12 repelling beads joined by 14 springs

Classical beads a to l move in a plane. Each of the springs ab, al, bc, cd, ci, de, dj, ef, fg, gh, hi, ij, jk, kl has the energy r²/2, and each of the 66 pairs of beads adds 1/r², r being their distance. Springs can cross. Enclose the lowest energy E₀.

Bounds are rounded outwards (lower ones down, upper ones up), the best c down, and energies in other dimensions up. Unless stated otherwise, gaps come from the printed bounds, and shares of the gap are rounded so that they add up.

For any w > 0, 1/r² ≥ m(w) − wr²/2 with m = √(2w), and equality at w = 2/r⁴. Giving each pair a weight w leaves Σ m(w) plus a quadratic form in the positions, with the matrix Ω = L − L(w), where L is the springs' graph Laplacian and L(w) that of the weights. So Ω ⪰ 0 proves E₀ ≥ Σ m(w).

Equal weights. The degrees are 2, 2, 3, 3, 2, 2, 2, 2, 3, 3, 2, 2, and det(λ − L) = λ(λ − 1)³(λ − 3)³(λ − 4)²(λ³ − 8λ² + 15λ − 4). Its lowest nonzero root, 0.3187, must cover the eigenvalue 12w of L(w), so w = 0.02655 (rounded down) and E₀ ≥ 15.20.

Paths. There are 14, 18, 22, 8, 4 pairs at graph distances D = 1, 2, 3, 4, 5. Try w = c/D⁴. By Cauchy–Schwarz a pair's r² is at most D times the sum of r² along a shortest path, so it loads each spring there by c/D³, shared equally among such paths. The loads, divided by c, are
bc de hi jk: 1 + 3/8 + 6/27 + 4/64 + 2/125 = 1.6757
cd ci dj ij: 1 + 3/8 + 5/27 + 2/64 + 1/125 = 1.5994
ab ef gh kl: 1 + 2/8 + 4/27 + 2/64 + 2/125 = 1.4454
al fg: 1 + 2/8 + 3/27 = 1.3611
Loads up to 1 keep Ω ⪰ 0, so c ≈ 0.5968. The unrounded c gives m ≈ 1.0925, 0.2731, 0.1214, 0.0683, 0.0437 and E₀ ≥ 23.60. Testing Ω directly allows c = 0.6663, for 24.93.

Free weights. E is convex in the Gram matrix of the beads, so its minimum in 11 dimensions is easy to find, and its unrounded distances give the best w, here rounded down.
pairs | D | r | w | m | r in 2D
ab ef gh kl | 1 | 1.337 | 0.625 | 1.1180 | 1.33
al fg | 1 | 1.321 | 0.656 | 1.1454 | 1.31
bc de hi jk | 1 | 1.422 | 0.489 | 0.9889 | 1.42
cd ci dj ij | 1 | 1.417 | 0.496 | 0.9960 | 1.12–1.82
ac df gi jl | 2 | 2.500 | 0.0511 | 0.3197 | 2.50
ak bl eg fh | 2 | 2.309 | 0.0703 | 0.3750 | 2.25
bd bi ce ch dk ej hj ik | 2 | 2.595 | 0.0441 | 0.2970 | 2.50–3.13
cj di | 2 | 1.740 | 0.218 | 0.6603 | 1.43
ad ai cf cg dl fj gj il | 3 | 3.376 | 0.0153 | 0.1749 | 3.62–3.87
aj cl dg fi | 3 | 2.924 | 0.0273 | 0.2337 | 2.85
be bh ek hk | 3 | 3.880 | 0.00882 | 0.1328 | 3.75–4.51
bj ck dh ei | 3 | 2.586 | 0.0447 | 0.2990 | 2.37
bk eh | 3 | 2.683 | 0.0385 | 0.2775 | 2.51
ae ah bf bg el fk gk hl | 4 | 4.776 | 0.00384 | 0.0876 | 4.97–5.29
af ag fl gl | 5 | 5.762 | 0.00181 | 0.0602 | 6.11–6.25
Ω has the diagonal 0.528, 0.619, 1.059, 1.059, 0.619, 0.528, 0.528, 0.619, 1.059, 1.059, 0.619, 0.528, and exact elimination finds only the positive pivots 0.528, 0.353, 0.415, 0.602, 0.272, 0.133, 0.09, 0.156, 0.008, 0.009, 0.007. So E₀ ≥ 26.73. Weights of 14 digits (0.01 s) give 26.75, and with the best of 150 descents in 2D,
26.75 ≤ E₀ ≤ 27.66.

Relative to the upper bound, the gap is 45% with equal weights, 15% with paths, 9.9% with the best c and 3.3% with free weights. The relaxed optimum spans 3 dimensions (numerically), with Σx² = 44.3, 5.99, 5.99 along its principal axes. The trial has Σx² = 52.7, 10.1. Of the gap, from unrounded values, 17.2% is the quadratic form Ω, and the tangents lose 82.8%, led by the rows of cd (51.8%), cj (11.7%) and bd (9.9%). The best energies found in 1D (56.25) and in 3D (26.76) obey the same bound.